15 particles with the Riesz repulsion 1/r² in a periodic 3D cell

15 identical classical particles lie in a periodic cell of volume 15, which is a 2 : 2 : 1 box. They and their images interact by v(r) = 1/r², in a uniform neutralizing background. Enclose e₀, the least value of the energy per particle e.

Bounds, including those on the frustration, are rounded outwards (lower ones down, upper ones up). Gaps come from the printed bounds.

The edges are 3.107, 3.107, 1.554, and the wave exp(2πik·x) with indices (n₁ n₂ n₃) has k² = q/9.655, where q = n₁² + n₂² + 4n₃². Take Ewald's split v = s + w with s = ∫ exp(−τr²) dτ over τ > π, and let a hat denote the Fourier transform. Then e = b + ½ Σ s(r) + ½ Σ m ŵ(k). The first sum is over a particle's partners and images, averaged over particles, and the second over k ≠ 0, with m = |Σ exp(2πik·x)|²/225. The constant is b = [−ŝ(0) − w(0)]/2 = −4.71239. Both sums are nonnegative, and a particle's own images give 0.000211, so e₀ ≥ −4.713.

A Bravais lattice fits if its reciprocal basis has integer indices with determinant ±15. The best found are:
basis | q | first three r (partners) | ½ Σ s | ½ Σ m ŵ | e, at most
(1 2 −1) (3 −1 0) (2 2 1) | 9, 10, 12 | 0.977 (2), 1.056 (4), 1.158 (2) | 0.1216 | 0.1103 | −4.4804
(2 0 −1) (0 3 1) (3 0 1) | 8, 13, 13 | 0.972 (2), 1.036 (2), 1.076 (2) | 0.12431 | 0.11755 | −4.4705
(2 1 −1) (1 2 1) (3 −2 0) | 9, 9, 13 | 0.932 (2), 1.041 (2), 1.116 (2) | 0.1368 | 0.1217 | −4.4538
(1 −2 −1) (2 −1 1) (2 2 −1) | 9, 9, 12 | 0.932 (2), 1.056 (4), 1.264 (4) | 0.1388 | 0.1232 | −4.4503
The best of 304 numerical descents is lower by 0.0216. A particle's nearest partners average 0.53 at 1.00, 1.07 at 1.05, 2.13 at 1.06–1.07, 1.07 at 1.09, 3.73 at 1.11–1.14 and 1.07 at 1.16, and its verified energy gives e₀ ≤ −4.5020.

Following Delsarte and Yudin, move a function g(x) = Σ g_k cos(2πk·x)/15 from the first sum to the second. Both stay nonnegative if g lies below s summed over images and g_k ≥ −ŵ(k), and the bound rises by [g₀ − g(0)]/2. Linear programs find g, and Taylor bounds on boxes prove the inequality. Gaps are relative to the 0.210 between b and the upper bound. Unused waves have g_k = 0, so their ½ Σ m ŵ is dropped, which is listed for the best trial on the same scale. The relaxed (dual) optimum can give an unused wave an impossible m ≤ −0.002, and the first with k² < 5.5 is named.
q up to | waves | lower bound | gap | dropped | violated | seconds
2 | 8 | −4.698 | 93% | 49% | m(0 0 1) = −0.87 | 0.2
6 | 38 | −4.629 | 60% | 39% | m(2 0 1) = −0.011 | 0.2
10 | 78 | −4.603 | 48% | 30% | m(3 2 1) = −0.069 | 0.2
22 | 232 | −4.5308 | 14% | under 0.1% | m(4 2 1) = −0.15 | 0.5
34 | 424 | −4.5277 | 12% | under 0.1% | m(0 0 3) = −0.024 | 1.1
46 | 686 | −4.5276 | 12% | under 0.1% | m(6 3 1) = −0.0067 | 1.7
So −4.5276 ≤ e₀ ≤ −4.5020.

Some waves of the best certificate, with m averaged over those related by symmetry (uncertified; 0 means zero within the solvers' tolerance):
indices | number | q | k | ŵ | ŵ + g_k | m, relaxed | m, trial
(1 0 0) | 4 | 1 | 0.322 | 4.10 | 4.05 | 0 | 7×10⁻⁵
(1 1 0) | 4 | 2 | 0.455 | 1.75 | 1.67 | 0 | 0.00059
(0 0 1) | 2 | 4 | 0.644 | 0.521 | 0.395 | 0 | 0.0044
(2 0 0) | 4 | 4 | 0.644 | 0.521 | 0.426 | 0 | 0.0016
(1 0 1) | 8 | 5 | 0.720 | 0.311 | 0.193 | 0 | 0.0028
(2 1 0) | 8 | 5 | 0.720 | 0.311 | 0.221 | 0 | 0.0049
(1 1 1) | 8 | 6 | 0.788 | 0.192 | 0.0922 | 0 | 0.0097
(2 0 1) | 8 | 8 | 0.910 | 0.0777 | 0.010 | 0 | 0.0055
(2 2 0) | 4 | 8 | 0.910 | 0.0777 | 0.0216 | 0 | 0.0031
(2 1 1) | 16 | 9 | 0.965 | 0.0505 | 0 | 0.046 | 0.019
(3 0 0) | 4 | 9 | 0.965 | 0.0505 | 0 | 0.051 | 0.054
(3 1 0) | 8 | 10 | 1.018 | 0.0332 | 0 | 0.018 | 0.030
(2 2 1) | 8 | 12 | 1.115 | 0.0146 | 0 | 0.90 | 0.89
(3 0 1) | 8 | 13 | 1.160 | 0.00983 | 0 | 0.039 | 0.017
(3 2 0) | 8 | 13 | 1.160 | 0.00983 | 0 | 0.016 | 0.0030
(3 1 1) | 16 | 14 | 1.204 | 0.00663 | 0.0014 | 0 | 0.021
(0 0 2) | 2 | 16 | 1.287 | 0.00305 | 0 | 0.95 | 1
(4 0 0) | 4 | 16 | 1.287 | 0.00305 | 0 | 0.87 | 0.81
Over all waves, and from unrounded values, the trial's ½ Σ (ŵ + g_k) m is 72% of the gap, with 17% from (2 1 0), and its pairs' s − g is the rest.

The infinite fcc crystal has e = −4.53718. This cell provably frustrates it, by between 0.0095 and 0.036 per particle.